Diamagnetism and the Landau bound combined

(a) A particle in the plane has H = Π² + V, where Π = p − A and ħ = 2m = 1. The field curl A is B = 4r², and V = r⁴/2 − 3r². Enclose its lowest energy E₀ over all angular momenta.
(b) As in (a), with V = r⁴ − 3r².
(c) As in (a), with V = 2r⁴ − 3r².

Bounds are rounded outwards (lower ones down, upper ones up). Gaps and percentages come from the rounded numbers as printed.

(a) As [Π₁, Π₂] = iB, Π² − B is a square. By the diamagnetic inequality also Π² ≥ div W − W² for any radial field W, with div W = W′ + W/r. Mixing them in shares θ and 1 − θ gives H ≥ U = V + θB + (1 − θ)(div W − W²).

θ = 1 has U = r⁴/2 + r², and so E₀ ≥ 0.

θ = 0 with W = r²/2 − r/2 has
  U = r⁴/2 − 3r² + (−r⁴/4 + r³/2 − r²/4 + 3r/2 − 1) = r⁴/4 + r³/2 − 13r²/4 + 3r/2 − 1
  U + 27/8 = r⁴/4 + r³/2 − 13r²/4 + 3r/2 + 19/8 = (r − 7/4)²(r²/4 + 11r/8 + 38/49) + 67r²/3136 + 3r/896 ≥ 0
so E₀ ≥ −27/8 > −3.38.

θ = 3/4 with W = r²/3 + 4r/3 has
  U = r⁴/2 − 3r² + (3/4)·4r² + (1/4)(−r⁴/9 − 8r³/9 − 16r²/9 + r + 8/3) = 17r⁴/36 − 2r³/9 − 4r²/9 + r/4 + 2/3
  U − 5/8 = 17r⁴/36 − 2r³/9 − 4r²/9 + r/4 + 1/24 = (r − 3/4)²(17r²/36 + 35r/72 + 11/576) + r/192 + 95/3072 ≥ 0
so E₀ ≥ 5/8 > 0.62.

Upper bound. Take A azimuthal, of size r³. Radial states see the potential r⁶ + r⁴/2 − 3r². Take ψ = (1 + 2r²)φ with φ = e^(−3r²/2), so that ψ′/φ = r − 6r³. Averaging over the normalized φ², ⟨rⁿ⁺²⟩/⟨rⁿ⟩ = (n + 2)/6, so ⟨r²⟩ = 1/3, ⟨r⁴⟩ = 2/9, ⟨r⁶⟩ = 2/9, ⟨r⁸⟩ = 8/27 and ⟨r¹⁰⟩ = 40/81. Then
  norm = ⟨4r⁴ + 4r² + 1⟩ = 8/9 + 4/3 + 1 = 29/9
  kinetic = ⟨36r⁶ − 12r⁴ + r²⟩ = 8 − 8/3 + 1/3 = 17/3
  potential = ⟨4r¹⁰ + 6r⁸ − 9r⁶ − 23r⁴/2 − 3r²⟩ = 160/81 + 16/9 − 2 − 23/9 − 1 = −146/81
and E₀ ≤ (17/3 − 146/81)/(29/9) = 313/261 < 1.20.

So 0.62 ≤ E₀ ≤ 1.20, a gap of 21% of ⟨Π²⟩ (2.74). Numerically (uncertified) E₀ ≈ 1.139. On the same scale the lower bounds 0.00, −3.38 and 0.62 miss it by 42%, 165% and 19%, and the upper by 2.2%.

(b) θ = 1 has U = r⁴ + r², and so E₀ ≥ 0.

θ = 0 with W = 3r²/4 − r/4 has
  U = r⁴ − 3r² + (−9r⁴/16 + 3r³/8 − r²/16 + 9r/4 − 1/2) = 7r⁴/16 + 3r³/8 − 49r²/16 + 9r/4 − 1/2
  U + 3/4 = 7r⁴/16 + 3r³/8 − 49r²/16 + 9r/4 + 1/4 = (r − 4/3)²(7r²/16 + 37r/24 + 7/72) + (25/144)(r − 2/3)² ≥ 0
so E₀ ≥ −3/4 = −0.75.

θ = 2/3 with W = 2r²/3 + 4r/3 has
  U = r⁴ − 3r² + (2/3)·4r² + (1/3)(−4r⁴/9 − 16r³/9 − 16r²/9 + 2r + 8/3) = 23r⁴/27 − 16r³/27 − 25r²/27 + 2r/3 + 8/9
  U − 13/16 = (r − 9/10)²(23r²/27 + 127r/135 + 209/2700) + 11r/250 + 77/5625 ≥ 0
so E₀ ≥ 13/16 > 0.812.

Upper bound. Take A azimuthal, of size r³. Radial states see the potential r⁶ + r⁴ − 3r². Take ψ = (1 + 3r²/2)φ with φ = e^(−3r²/2), so that ψ′/φ = −9r³/2. Averaging over the normalized φ², ⟨rⁿ⁺²⟩/⟨rⁿ⟩ = (n + 2)/6, so ⟨r²⟩ = 1/3, ⟨r⁴⟩ = 2/9, ⟨r⁶⟩ = 2/9, ⟨r⁸⟩ = 8/27 and ⟨r¹⁰⟩ = 40/81. Then
  norm = ⟨9r⁴/4 + 3r² + 1⟩ = 1/2 + 1 + 1 = 5/2
  kinetic = ⟨81r⁶/4⟩ = 9/2
  potential = ⟨9r¹⁰/4 + 21r⁸/4 − 11r⁶/4 − 8r⁴ − 3r²⟩ = 10/9 + 14/9 − 11/18 − 16/9 − 1 = −13/18
and E₀ ≤ (9/2 − 13/18)/(5/2) = 68/45 < 1.512.

So 0.812 ≤ E₀ ≤ 1.512, a gap of 26% of ⟨Π²⟩ (2.66). Numerically (uncertified) E₀ ≈ 1.4649. On the same scale the lower bounds 0.000, −0.750 and 0.812 miss it by 55%, 83% and 25%, and the upper by 1.8%.

(c) θ = 1 has U = 2r⁴ + r², and so E₀ ≥ 0.

θ = 0 with W = 13r²/12 + 5/48 has
  U = 2r⁴ − 3r² + (−169r⁴/144 − 65r²/288 + 13r/4 − 25/2304 + 5/(48r)) = 119r⁴/144 − 929r²/288 + 13r/4 − 25/2304 + 5/(48r)
  r(U − 15/16) = 119r⁵/144 − 929r³/288 + 13r²/4 − 2185r/2304 + 5/48 = (r − 1)²[(r − 1/4)²(119r/144 + 5/3) + 115r²/288 + 9r/256] + 5r/768 ≥ 0
so E₀ ≥ 15/16 > 0.937.

θ = 1/3 with W = 3r²/2 + 1/3 has
  U = 2r⁴ − 3r² + (1/3)·4r² + (2/3)(−9r⁴/4 − r² + 9r/2 − 1/9 + 1/(3r)) = r⁴/2 − 7r²/3 + 3r − 2/27 + 2/(9r)
  r(U − 34/27) = r⁵/2 − 7r³/3 + 3r² − 4r/3 + 2/9 = (r − 1)²[(8/9)(r − 1/2)² + r³/2 + r²/9] + r³/18 ≥ 0
so E₀ ≥ 34/27 > 1.259.

Upper bound. Take A azimuthal, of size r³. Radial states see the potential r⁶ + 2r⁴ − 3r². Take ψ = (1 + 4r²/3)φ with φ = e^(−5r²/3), so that ψ′/φ = −40r³/9 − 2r/3. Averaging over the normalized φ², ⟨rⁿ⁺²⟩/⟨rⁿ⟩ = 3(n + 2)/20, so ⟨r²⟩ = 3/10, ⟨r⁴⟩ = 9/50, ⟨r⁶⟩ = 81/500, ⟨r⁸⟩ = 243/1250 and ⟨r¹⁰⟩ = 729/2500. Then
  norm = ⟨16r⁴/9 + 8r²/3 + 1⟩ = 8/25 + 4/5 + 1 = 53/25
  kinetic = ⟨1600r⁶/81 + 160r⁴/27 + 4r²/9⟩ = 16/5 + 16/15 + 2/15 = 22/5
  potential = ⟨16r¹⁰/9 + 56r⁸/9 + r⁶ − 6r⁴ − 3r²⟩ = 324/625 + 756/625 + 81/500 − 27/25 − 9/10 = −9/100
and E₀ ≤ (22/5 − 9/100)/(53/25) = 431/212 < 2.034.

So 1.259 ≤ E₀ ≤ 2.034, a gap of 29% of ⟨Π²⟩ (2.63). Numerically (uncertified) E₀ ≈ 2.0000. On the same scale the lower bounds 0.000, 0.937 and 1.259 miss it by 76%, 40% and 28%, and the upper by 1.3%.